Thermal correlation of the spin-½ XXZ model on the honeycomb lattice at T = 10

The infinite honeycomb lattice has sites A and B in each cell (x,y). The bonds are A–B, A–B(−1,0), A–B(0,−1) and their translates, where a bare letter means cell 0. Each site has Pauli matrices X, Y, Z, and H is the sum of XᵢXⱼ + YᵢYⱼ + (1/2) ZᵢZⱼ over bonds. Bound ⟨X₁X₂⟩, where spin 1 is on A and spin 2 is on B, in any equilibrium state at temperature T = 10 that has all of H's symmetries.

Bounds are rounded outwards (lower ones down, upper ones up), unless marked "about". Gaps come from the printed numbers.

In equilibrium no local operator a can lower the free energy, which gives the energy–entropy balance ⟨a†[H,a]⟩/T ≥ ⟨a†a⟩ ln(⟨a†a⟩/⟨aa†⟩). The right side is convex, and so at least its tangent (1 + t)⟨a†a⟩ − c⟨aa†⟩ whenever c ≥ eᵗ.

Number the nearby sites 3 = B(−1,0), 4 = B(0,−1), 5 = A(1,0), 6 = A(0,1). Then [H, X₁] = −2iZ₁Y₂ + iY₁Z₂ − 2iZ₁Y₃ + iY₁Z₃ − 2iZ₁Y₄ + iY₁Z₄ and [H, Z₁] = −2iY₁X₂ + 2iX₁Y₂ − 2iY₁X₃ + 2iX₁Y₃ − 2iY₁X₄ + 2iX₁Y₄, and so on. Symmetry, with complex conjugation, reduces the averages needed below to m₁ = ⟨X₁X₂⟩, m₂ = ⟨Z₁Z₂⟩, m₃ = ⟨X₂X₃⟩ and m₄ = ⟨Z₂Z₃⟩. Each inequality is scaled to whole numbers.

For a lower bound:
a = X₁X₂ + Y₁Y₂ − Z₁Z₂ has ⟨a†a⟩ = 3 + 4m₁ − 2m₂, ⟨aa†⟩ = 3 + 4m₁ − 2m₂ and ⟨a†[H,a]⟩ = −32m₁ − 8m₂ − 32m₃ + 8m₄, and with t = 0, c = 1 gives −4m₁ − m₂ − 4m₃ + m₄ ≥ 0.
a = X₂ − X₁ − iY₁Z₂ + iZ₁Y₂ has ⟨a†a⟩ = 4 − 8m₁ − 4m₂, ⟨aa†⟩ = 4 + 4m₂ and ⟨a†[H,a]⟩ = 12 − 56m₁ − 20m₂ + 32m₃ + 8m₄, and with t = 1/2, c = 5/3 gives 7 + 24m₁ + 40m₂ + 12m₃ + 3m₄ ≥ 0.
a = Z₂ − iX₁Y₂ + iY₁X₂ − Z₁ has ⟨a†a⟩ = 4 − 8m₁ − 4m₂, ⟨aa†⟩ = 4 + 8m₁ − 4m₂ and ⟨a†[H,a]⟩ = 16 − 64m₁ − 24m₂ + 32m₃ + 8m₄, and with t = 1, c = 11/4 gives 23 + 158m₁ − 27m₂ + 16m₃ + 4m₄ ≥ 0.
The positive operator (1 − X₂X₃)(1 − Y₂Y₃) gives 1 − 2m₃ − m₄ ≥ 0.
Added with weights 6, 2, 3, 24, these make 107 + 498m₁ − 7m₂ ≥ 0. As no m exceeds 1 in size, m₁ ≥ −19/83, about −0.229.

For an upper bound:
a = X₁X₂ + Z₁Z₂ has ⟨a†a⟩ = 2 − 2m₁, ⟨aa†⟩ = 2 − 2m₁ and ⟨a†[H,a]⟩ = −24m₁ − 4m₂ + 16m₃, and with t = 0, c = 1 gives −6m₁ − m₂ + 4m₃ ≥ 0.
a = Z₂ + iX₁Y₂ − Z₁ has ⟨a†a⟩ = 3 + 4m₁ − 2m₂, ⟨aa†⟩ = 3 − 4m₁ − 2m₂ and ⟨a†[H,a]⟩ = −8 − 44m₁ + 4m₂ − 16m₃, and with t = −1/8, c = 23/26 gives −401 − 5948m₁ + 198m₂ − 832m₃ ≥ 0.
Added with weights 186, 1, these make −401 − 7064m₁ + 12m₂ − 88m₃ ≥ 0. As no m exceeds 1 in size, m₁ ≤ −301/7064, about −0.043.

Imposing this for every a on k connected sites, at 12 equally spaced t up to ±0.55, with stationarity and positive density matrices on k + 1 sites, is a semidefinite program. Gaps are relative to the size of a 14-site cluster's uncertified −0.10.
k | shapes of k sites | unknown averages | m₁ ≥ | m₁ ≤ | gap | time
1 | 1 | 2 | −1.000 | 0.002 | 1002% | 0.09 s
2 | 1 | 4 | −0.206 | −0.057 | 149% | 0.1 s
3 | 1 | 31 | −0.139 | −0.079 | 60% | 0.7 s

At k = 3, the range is [−0.621, 0.652] without the balance inequalities, [−0.298, −0.079] with only the negative t, [−0.140, −0.069] with only the positive t, and [−0.142, −0.079] with four t up to ±0.45. Leaving out stationarity changes neither end by as much as 0.001. At other temperatures, with the t spaced to suit, it is [−0.027, −0.023] at T = 40, [−0.059, −0.045] at T = 20, [−0.362, −0.120] at T = 5 and [−0.618, −0.157] at T = 5/2.